Periodic minorants for the fluxonium potential 0.125φ² − cos φ − 0.5 cos 2φ

A Josephson junction shunted by an inductor, at zero flux, has H = 4n² + V in units of its charging energy, with V = 0.125φ² − cos φ − 0.5 cos 2φ. Here n = −i d/dφ, and φ runs over the whole line. Bound the two lowest levels, E₀ and E₁.

Bounds, including those on π² and E₁ − E₀, are rounded outwards (lower ones down, upper ones up). Gaps come from the printed numbers.

Replacing the cosines by −1.5 leaves an oscillator of frequency √2, so E₀ ≥ −0.80 and E₁ ≥ 0.62. To do better, take a whole number M, put z = cos(φ/M), and keep the first J of the positive terms in φ² = M²[2(1 − z) + (1/3)(1 − z)² + (4/45)(1 − z)³ + …], for |φ| ≤ πM. Neumann cuts at ±πM only lower the levels, so in each parity the lesser of the inner level and the least V outside is a lower bound. With M = 3, V > 9.525 outside, as π² > 9.8, and J = 1 gives V ≥ −16z⁶ + 24z⁴ − 4z³ − 9z² + 0.75z + 2.75 inside. The inner problem's lowest even and odd states ψ have the sign of a factor G, so μₜ = ∫zᵗGψ dφ are moments of a positive measure (Handy and Bessis). Write (H − E)Gh(z) = GR, with primes for d/dz. Then ∫GRψ dφ = 0 is their recursion.
For E₀, with G = 1 and μ₀ = 1:
  R = ((4/9)z² − 4/9)h″ + (4/9)zh′ + (−16z⁶ + 24z⁴ − 4z³ − 9z² + 0.75z + 2.75 − E)h
  −16μₜ₊₆ + 24μₜ₊₄ − 4μₜ₊₃ − 9μₜ₊₂ + 0.75μₜ₊₁ + [(1/36)(16t² + 99) − E]μₜ − (4/9)t(t − 1)μₜ₋₂ = 0
  μ₆ = (11 − 4E + 3μ₁ − 36μ₂ − 16μ₃ + 96μ₄)/64
  μ₇ = (115μ₁ − 36Eμ₁ + 27μ₂ − 324μ₃ − 144μ₄ + 864μ₅)/576
  μ₈ = (233 − 108E + 81μ₁ − 646μ₂ − 72Eμ₂ − 378μ₃ + 1944μ₄ − 288μ₅)/1152
At E = 0.25,
  h = z⁸ − z⁶ + 0.6z⁴ + 0.2z³ + 0.3z² + 0.15z + 0.2
  h′ = 8z⁷ − 6z⁵ + 2.4z³ + 0.6z² + 0.6z + 0.15
  h″ = 56z⁶ − 30z⁴ + 7.2z² + 1.2z + 0.6
  R = −16z¹⁴ + 40z¹² − 4z¹¹ − 42.6z¹⁰ + 1.55z⁹ + (4459/90)z⁸ − 0.75z⁷ − (4103/90)z⁶ + 1.05z⁵ + 20.75z⁴ − 0.625z³ − (173/48)z² + (7/120)z + 7/30
R is positive for −1 < z < 1, with minimum 0.0044 at z ≈ 0.867. As h > 0 too, the local energy E + R/h exceeds E, and E₀ > 0.25 (Barta).
For E₁, with G = sin(φ/6) and μ₀ = 1:
  R = ((4/9)z² − 4/9)h″ + ((8/9)z + 4/9)h′ + (−16z⁶ + 24z⁴ − 4z³ − 9z² + 0.75z + 103/36 − E)h
  −16μₜ₊₆ + 24μₜ₊₄ − 4μₜ₊₃ − 9μₜ₊₂ + 0.75μₜ₊₁ + [(1/36)(16t² + 16t + 103) − E]μₜ + (4/9)tμₜ₋₁ − (4/9)t(t − 1)μₜ₋₂ = 0
  μ₆ = (103 − 36E + 27μ₁ − 324μ₂ − 144μ₃ + 864μ₄)/576
  μ₇ = (16 + 135μ₁ − 36Eμ₁ + 27μ₂ − 324μ₃ − 144μ₄ + 864μ₅)/576
  μ₈ = (245 − 108E + 145μ₁ − 574μ₂ − 72Eμ₂ − 378μ₃ + 1944μ₄ − 288μ₅)/1152
At E = 2.27,
  h = z⁸ + 3z⁷ + z⁶ − 3.7z⁵ − 1.3z⁴ + 3.4z³ + 2.43z² + 2.4z + 2.21
  h′ = 8z⁷ + 21z⁶ + 6z⁵ − 18.5z⁴ − 5.2z³ + 10.2z² + 4.86z + 2.4
  h″ = 56z⁶ + 126z⁵ + 30z⁴ − 74z³ − 15.6z² + 20.4z + 4.86
  R = −16z¹⁴ − 48z¹³ + 8z¹² + 127.2z¹¹ + 23.8z¹⁰ − 173.45z⁹ − (5299/180)z⁸ + (146201/900)z⁷ + (39577/1800)z⁶ − (796939/9000)z⁵ − (21959/2250)z⁴ + (397861/18000)z³ + (4849/3750)z² − (10183/6000)z + 4793/22500
R is positive for −1 < z < 1, with minimum 0.0064 at z ≈ 0.707. Also h > 0, so E₁ > 2.27.

The table has the best bounds found for other M and J too, each with an exactly checked h. Diagonalization guides the choice of M, E and the highest moment, and the times leave out the lower orders run first. The gap is from E₀'s lower bound to its best upper bound, which is given below, relative to E₁ − E₀ ≈ 2.23.

M | J | highest moment in either parity | E₀ ≥ | E₁ ≥ | gap | seconds
3 | 1 | 24 | 0.314 | 2.35 | 0.0060 | 0.5
3 | 2 | 24 | 0.3254 | 2.511 | 9.0×10⁻⁴ | 0.5
4 | 1 | 32 | 0.3201 | 2.46 | 0.0033 | 1
4 | 3 | 40 | 0.32729 | 2.5579 | 4.9×10⁻⁵ | 2
5 | 4 | 48 | 0.3273955 | 2.56156 | 2.2×10⁻⁶ | 5
6 | 8 | 56 | 0.32739953 | 2.56181133 | 3.5×10⁻⁷ | 7

For M = 4 and J = 3 the potential is (−5760z⁸ + 11520z⁶ − 7920z⁴ − 16z³ + 2268z² − 528z + 301)/90. Moments up to z⁸, z¹², z¹⁶, z²⁰, z²⁴, z³² and z⁴⁰ give E₀ ≥ −1.6, −0.34, 0.20, 0.314, 0.3262, 0.32729 and 0.32729.

From above, a Gaussian of variance v, and φ times it, have the energies
  1/v + 0.125v − exp(−0.5v) − 0.5 exp(−2v)
  3/v + 0.375v − (1 − v) exp(−0.5v) − 0.5(1 − 4v) exp(−2v)

oscillator states of each parity | v | E₀ ≤ | E₁ ≤
1 | 1.4 | 0.363 | 3.01
4 | 1.4 | 0.3294 | 2.583
12 | 1.4 | 0.32740046 | 2.56181177
45 | 1 | 0.32740032 | 2.56181154

So the best bounds put the transition energy E₁ − E₀ in [2.23441101, 2.23441201].